Bounds on the magnetization curve of the spin-3/2 Heisenberg antiferromagnet on the J₁–J₂ body-centred cubic lattice, J = (1, 3/4)

Spins 3/2 sit on the infinite J₁–J₂ body-centred cubic lattice. Its 3D cell has one site (A), and A(1,0,0) is A shifted by (1,0,0) cells. Each cell's seven bonds form two symmetry classes:
class 1, J₁ = 1: A–A(1,0,0), A–A(0,1,0), A–A(0,0,1), A–A(1,1,1) (first neighbours, making a connected net)
class 2, J₂ = 3/4: A–A(1,1,0), A–A(1,0,1), A–A(0,1,1) (second neighbours, making separate nets)
H = Σ J Sᵢ·Sⱼ − h Σ Sᶻᵢ counts each bond once, with ħ = 1. Bound the ground-state energy per site e at every h ≥ 0, and the field h* at which all spins become polarized.

Decimal bounds and ranges are rounded outwards (lower ends down, upper ends up). Gaps and the trial energy's size come from the rounded bounds.

Let c₁, c₂ be the mean of ⟨S·S⟩ over each class, and m that of ⟨Sᶻ⟩. Then e = 4c₁ + (9/4)c₂ − hm. A piece with total spin T has Tᶻ ≤ T, so any rising line under its levels, plotted against T, is an operator inequality in Tᶻ. Averaged over the piece's symmetry copies, it holds for these means in any state. S₁, S₂, … are a piece's spins as listed, and a sum of spins shares its letter with its quantum number.

The bond A–A(1,0,0) has levels −15/4, −11/4, −3/4, 9/4 at T = 0, 1, 2, 3, so c₁ ≥ max[−15/4, 2m − 15/4, 4m − 19/4, 6m − 27/4].
The bond A–A(1,1,0) likewise gives c₂ ≥ max[−15/4, 2m − 15/4, 4m − 19/4, 6m − 27/4].
(a) On the tetrahedron {A, A(1,0,0), A(0,0,−1), A(0,−1,−1)}, T = S₁+S₂+S₃+S₄ gives S₁·S₂ + S₁·S₃ + S₁·S₄ + S₂·S₃ + S₂·S₄ + S₃·S₄ = (1/2)T(T+1) − 15/2. Its lowest level for each T is −15/2, −13/2, −9/2, −3/2, 5/2, 15/2, 27/2 at T = 0, 1, 2, 3, 4, 5, 6, and Tᶻ averages to 4m. So
  4c₁ + 2c₂ ≥ max[−15/2, 4m − 15/2, 8m − 17/2, 12m − 21/2, 16m − 27/2, 20m − 35/2, 24m − 45/2].

Minimizing e under these, with c₁ ≤ 9/4, c₂ ≤ 9/4 and |m| ≤ 3/2, gives a broken line:
h | optimal c₁, c₂ | optimal m | e ≥
0 to 9/2 | 0, −15/4 | 0 | −135/16
9/2 to 17/2 | 0, −13/4 | 1/4 | −117/16 − (1/4)h
17/2 to 13 | 1/4, −11/4 | 1/2 | −83/16 − (1/2)h
13 to 17 | 1/2, −7/4 | 3/4 | −31/16 − (3/4)h
17 to 43/2 | 1, −3/4 | 1 | 37/16 − h
43/2 to 51/2 | 3/2, 3/4 | 5/4 | 123/16 − (5/4)h
above 51/2 | 9/4, 9/4 | 3/2 | 225/16 − (3/2)h
As e is concave in h, and its slope is at least −3/2, only the corners need proof, each by a positive combination of the inequalities. For example:
  h = 0: e = (1/4)c₂ + 2(2c₁ + c₂) ≥ −15/16 − 15/2 = −135/16
  h = 13: e = (1/4)(c₂ − 4m) + 2(2c₁ + c₂ − 6m) ≥ −19/16 − 21/2 = −187/16
  h = 51/2: e = (1/4)(c₂ − 6m) + 2(2c₁ + c₂ − 12m) ≥ −27/16 − 45/2 = −387/16

Trial states give upper bounds. In the cone state the spins have an azimuth advancing by 90°, 90° and 90° per cell along the axes, and one polar angle θ. So e ≤ −(81/16) sin²θ + (225/16) cos²θ − (3/2)h cos θ, which is least at cos θ = (2/51)h, up to 1.
State 1 has all spins up: c₁ = 9/4, c₂ = 9/4 and m = 3/2, so e ≤ 225/16 − (3/2)h.

The pieces are added one at a time below. Gaps are relative to 5.062, the size of the trial energy at h = 0. The last column is what the inequalities allow once e is at most the trial energy, before that is rounded.
h | e ≥ from bonds | with (a) | e ≤ | gap | m over its saturated value
0 | −23.438 | −8.438 | −5.062 (cone) | 67% | ≤ 0.34
5 | −23.438 | −8.563 | −5.797 (cone) | 55% | ≤ 0.50
10 | −23.438 | −10.188 | −8.003 (cone) | 43% | ≤ 0.64
15 | −24.688 | −13.188 | −11.680 (cone) | 30% | 0.23 to 0.77
20 | −27.188 | −17.688 | −16.827 (cone) | 17% | 0.48 to 0.90
25 | −29.688 | −23.563 | −23.444 (cone) | 2.4% | 0.81 to 1.00

Above h = 51/2 the lower bound equals the polarized state's energy, so h* ≤ 51/2 = 25.5. The cone is lower than that state up to h = 51/2. So h* = 51/2 exactly.